The scattering parameter of the finite-range potential r(1 − r²) in two dimensions, |m| = 1, bounded by its Born series

In the continuum in two dimensions, H = −∇² + g v(r) (ħ = 1, mass ½), with v(r) = r(1 − r²) for r < 1 and v = 0 beyond. At zero energy and |m| = 1 the radial function R approaches r − a/r. How tightly do N Born terms confine a at g = −19 and g = 250, and what changes with |m| = 2?

Bounds are rounded outwards (lower ones down, upper ones up), as is the limit on the eigenvalues x, but coefficients in formulas go to the nearest. Percentages, except shares of μ, come from the printed numbers.

Expand R/r = Σ(−g)ⁿfₙ from the free solution f₀ = 1. Later orders are bounded and solve −fₙ₊₁″ − 3fₙ₊₁′/r = v fₙ with fₙ₊₁′(1) = −2fₙ₊₁(1). Then a = m₀g − m₁g² + m₂g³ − …, with mₙ = fₙ₊₁(1).

v f₀ = r − r³
f₁ = 1/15 − r³/15 + r⁵/35
m₀ = 1/35 ≈ 0.02857143
v f₁ = r/15 − r³/15 − r⁴/15 + 2r⁶/21 − r⁸/35
f₂ = 43/12600 − r³/225 + r⁵/525 + r⁶/720 − r⁸/840 + r¹⁰/4200
m₁ = 11/8400 ≈ 0.001309524
v f₂ = 43r/12600 − 43r³/12600 − r⁴/225 + 2r⁶/315 + r⁷/720 − r⁸/525 − 13r⁹/5040 + r¹¹/700 − r¹³/4200
f₃ = 26863/162162000 − 43r³/189000 + 43r⁵/441000 + r⁶/10800 − r⁸/12600 − r⁹/71280 + r¹⁰/63000 + r¹¹/55440 − r¹³/136500 + r¹⁵/1071000
m₂ = 5143/82467000 ≈ 0.00006236434
m₃ ≈ 2.986161×10⁻⁶, m₄ ≈ 1.431093×10⁻⁷, m₅ ≈ 6.859398×10⁻⁹, m₆ ≈ 3.287871×10⁻¹⁰

These are moments of a positive measure μ on the eigenvalues x of the Birman–Schwinger kernel K = √v (−∇²)⁻¹ √v, and a = ∫ g dμ/(1 + gx). Here Tr K = 1/15 ≈ 0.066667 and Tr K² = 1/420 ≈ 0.0023810, which exceeds each x², so 0 < x < 1/20. For g > −20, Jensen's inequality for dμ shows that (g/35)/(1 + 11g/240) is below a for repulsion and above it for attraction. For x dμ it gives a ≤ g/35 − (11g²/8400)/(1 + 10286g/215985). For (1 − 20x)dμ, whose mean is (m₁ − 20m₂)/(m₀ − 20m₁) = 2053/78540, it gives a ≥ (187g/37480)/(1 + 2053g/78540) + (6187g/262360)/(1 + g/20). With m₀m₂ − m₁² = 6187/92363040000, m₀m₃ − m₁m₂ = 271/74220300000 and m₁m₃ − m₂² ≈ 2.1138×10⁻¹¹, the two-point Gauss rule sharpens the first formula to (g/35 + 7729g²/31182480)/(1 + 15176g/278415 + 0.000315557g²). Decimals are shown rounded, while these formulas, the Born sums and the bounds use unrounded ones. The tables use such rules for N moments, fixing nodes at the ends of the range as needed (Radau, Lobatto), and gaps are relative to a as found by direct integration.

At g = −19 the sector has no bound state, since 19 < 20:
N | Born sum | lower | upper | gap
1 | −0.5429 | −10.86 | −0.54 | 178%
2 | −1.016 | −10.00 | −4.20 | 99.98%
3 | −1.443 | −9.15 | −5.51 | 63%
4 | −1.833 | −7.80 | −5.7937 | 35%
5 | −2.187 | −5.93 | −5.80098 | 2.2%
6 | −2.510 | −5.8081 | −5.8013586 | 0.12%
7 | −2.803 | −5.801462 | −5.80136384 | 0.0017%
Direct integration (uncertified) gives −5.80136397, so the four-term sum misses by 68% and the Gauss rule by 0.13%.

At g = 250 the series diverges, its radius being below m₀/m₁ ≈ 21.82:
N | Born sum | lower | upper | gap
1 | 7.143 | 0.529 | 7.15 | 992%
2 | −74.70 | 0.573 | 1.081 | 76%
3 | 899.7 | 0.602 | 0.802 | 30%
4 | −10760 | 0.6589 | 0.771 | 17%
5 | 129000 | 0.6600 | 0.6722 | 1.8%
6 | −1546000 | 0.66732 | 0.6716 | 0.64%
7 | 1.852×10⁷ | 0.66736 | 0.667802 | 0.066%
Direct integration (uncertified) gives 0.667704, so the upper bound has 92% of the slack at N = 4. The hard sphere's a ≤ 1 beats the upper bound up to N = 2.

With |m| = 2, R approaches r² − a/r², R/r² = Σ(−g)ⁿfₙ, f₀ = 1 and −fₙ₊₁″ − 5fₙ₊₁′/r = v fₙ with fₙ₊₁′(1) = −4fₙ₊₁(1):
v f₀ = r − r³
f₁ = 1/30 − r³/21 + r⁵/45
m₀ = 1/126 ≈ 0.007936508
v f₁ = r/30 − r³/30 − r⁴/21 + 22r⁶/315 − r⁸/45
f₂ = 19/25200 − r³/630 + r⁵/1350 + r⁶/1260 − 11r⁸/15120 + r¹⁰/6300
m₁ = 1/7560 ≈ 0.0001322751
v f₂ = 19r/25200 − 19r³/25200 − r⁴/630 + 11r⁶/4725 + r⁷/1260 − r⁸/1350 − 23r⁹/15120 + 67r¹¹/75600 − r¹³/6300
f₃ = 4897/324324000 − 19r³/529200 + 19r⁵/1134000 + r⁶/37800 − 11r⁸/453600 − r⁹/147420 + r¹⁰/189000 + 23r¹¹/2494800 − 67r¹³/16707600 + r¹⁵/1795500
m₂ = 1012/416645775 ≈ 2.428922×10⁻⁶
m₃ ≈ 4.557499×10⁻⁸
Now Tr K = 1/30 ≈ 0.033333 and Tr K² = 1/2520 ≈ 0.00039683, so 0 < x < 1/50. For g > −50, (4199g/1875024)/(1 + 7219g/881790) + (24925g/4375056)/(1 + g/50) ≤ a ≤ g/126 − (g²/7560)/(1 + 8096g/440895). At g = −19 that is −0.22498 ≤ a ≤ −0.22413, around the integrated −0.2244666, a gap of 0.38% instead of 63%. The Gauss rule (g/126 + 0.0000479024g²)/(1 + 4889g/215352 + 0.0000723286g²) gives a ≤ −0.2244596. Numerically, the largest x is 1/52.89 instead of 1/20.86, and its share of μ 85% instead of 95%.